Lower bounds from spin-reflection positivity for a C₁₀H₁₀ non-Kekulé diradical with one square in the Pariser–Parr–Pople model

The molecule is C₁₀H₁₀, with the SMILES [CH2]C(=C)C1=C(C=C)C([CH2])=C1. Its 10 carbons, numbered in that order, have one π orbital each, and the 10 bonds are 1–2–3, 4–5–6–7, 8–9, 2–4, 4–10, 5–8 and 8–10. The Hamiltonian is H = −t Σ hᵢⱼ + U Σ nᵢ↑nᵢ↓ + Σ Vᵢⱼ(nᵢ − 1)(nⱼ − 1), where hᵢⱼ = Σσ (c†ᵢσ cⱼσ + h.c.) hops along a bond. Here t = 2.4 eV and U = 11.26 eV. The geometry is idealized as flat, with bonds of 1.4 Å, regular rings, radial bonds from the rings and 120° angles in the chains; 1–2–4–5 and 4–5–6–7 are trans. The last sum has each pair of atoms once. At r Å apart, Vᵢⱼ is Ohno's form U/√(1 + (Ur/14.4)²) rounded to 0.01 eV, which at the shortest distances gives 7.59 eV at 1.40 Å, 6.11 eV at 1.98 Å and 5.25 eV at 2.425 Å.

E(M) is the lowest energy of this finite lattice model with 10 π electrons and Sᶻ = M, that is, with total spin at least M. We certify these energies and the spin gap.

Bounds are rounded outwards (lower ones down, upper ones up), unless marked ≈. Differences and percentages come from the printed numbers, and errors marked < are rounded up.

Atoms 1, 3, 4, 6 and 8 form one sublattice, against five in the other, and we start from half the difference, M = 0. Exchange particles and holes for the down spins, with a sign on one sublattice. A state becomes a 252×252 matrix W, indexed by the occupations a of five up electrons and b of five down holes. H acts as L(W) = TW + WT + D∘W, where T is the spinless hopping, ∘ multiplies entries, and D(a, b) = ½Σᵢⱼ Vᵢⱼ(aᵢ − bᵢ)(aⱼ − bⱼ) with Vᵢᵢ = 11.26 eV. Moving one electron from atom 1 to 2 costs D = 11.26 − 7.59 = 3.67 eV. The matrix V has no eigenvalue below 1.64 eV, so the cross term −a·Vb is minus a Gram matrix.

Replacing a Hermitian W by |W| can't raise that term and changes no other, so some lowest state has W₀ ⪰ 0 (Lieb). If W ≻ 0 and L(W) ⪰ eW, then E(0) tr(W₀W) = tr(W₀L(W)) ≥ e tr(W₀W). This matrix form of Barta's bound needs only 252×252 factorizations for 63,504 amplitudes. The Hückel levels are ±5.782, ±3.801, ±2.832, ±1.306 and 0 (twice) eV. W = 1 has L(W) = 2T, so the lowest five give e ≈ 2×(−13.721) = −27.442 eV. The best determinant found gives −18.38967 eV and a converged Lanczos vector −19.52774 eV. Errors below are measured from the latter, as shares of the correlation energy between the two, 1.13807 eV.

The matrix exp(−βT) is a projected spin-density-wave state, and multiplying its entries by exp(−gD), a Jastrow factor, keeps it positive (β and g are in 1/eV). With tr W² = 1 and δ = 10⁻⁷ added to the diagonal, the largest e and the Rayleigh quotient bracket E(0) (a dash is below −100):

β | g = 0 | g = 0.02 | g = 0.05 | g = 0.07 | g = 0.1
0.3 | [−30, −18.0] | [−21.8, −17.8] | [−21.1, −17.4] | [−21.4, −16.9] | [−21.8, −16.2]
0.5 | [–, −18.66] | [−62, −18.91] | [−22.4, −19.00] | [−20.41, −18.91] | [−20.9, −18.56]
0.7 | [–, −18.3] | [–, −18.82] | [−33, −19.21] | [−22.7, −19.28] | [−21.0, −19.17]
1.5 | [–, −17.6] | [–, −18.3] | [−57, −18.97] | [−41, −19.23] | [−31, −19.36]
3 | [–, −17.4] | [–, −18.1] | [−98, −18.83] | [−81, −19.12] | [−64, −19.30]
10 | [–, −17.3] | [–, −18.0] | [–, −18.81] | [–, −19.10] | [–, −19.28]

The best lower bound here, at β = 0.5 and g = 0.07, errs by 78%, and the best upper bound, at β = 1.5 and g = 0.1, by 15%. The latter state's own lower bound is worse than that of W = 1. Lanczos vectors grown from W = 1 needn't be positive, so δ is tuned for their lower bounds.

steps | least eigenvalue of W | δ | E(0) ≥ | error | E(0) ≤ | error
4 | −0.03 | 0.1 | −22.63 | 273% | −16.971 | 225%
8 | −0.008 | 0.03 | −20.72 | 105% | −19.289 | 21%
12 | −0.006 | 0.03 | −21.00 | 129% | −19.502 | 2.3%
16 | −6×10⁻⁴ | 0.003 | −19.96 | 38% | −19.5258 | 0.17%
24 | −2×10⁻⁵ | 0.001 | −19.64 | 9.9% | −19.52773 | 0.00088%
32 | 2×10⁻⁵ | 10⁻⁵ | −19.5311 | 0.30% | −19.52774 | <0.0009%

After 89 Lanczos steps, W's eigenvalues begin 0.650, 0.640, 0.163, 0.158 and 0.150. With δ = 10⁻⁷ it proves −19.52776 ≤ E(0) ≤ −19.52774 eV, in 0.5 s. Other sectors go the same way.

M | size of W | free electrons | E(M) ≥ | E(M) ≤ | E(M) − E(M − 1)
0 | 252 | −27.442 | −19.5278 | −19.5277 | –
1 | 210 | −27.442 | −19.4497 | −19.4496 | [0.0780, 0.0782]
2 | 120 | −24.830 | −17.6909 | −17.6908 | [1.7587, 1.7589]
3 | 45 | −19.166 | −13.6734 | −13.6733 | [4.0174, 4.0176]
4 | 10 | −11.564 | −8.1804 | −8.1803 | [5.4929, 5.4931]
5 | 1 | 0.000 | 0.0000 | 0.0000 | [8.1803, 8.1804]

So the ground state is a singlet, and the lowest state of higher spin is 0.0780 to 0.0782 eV above it, against 0.000 eV for free electrons.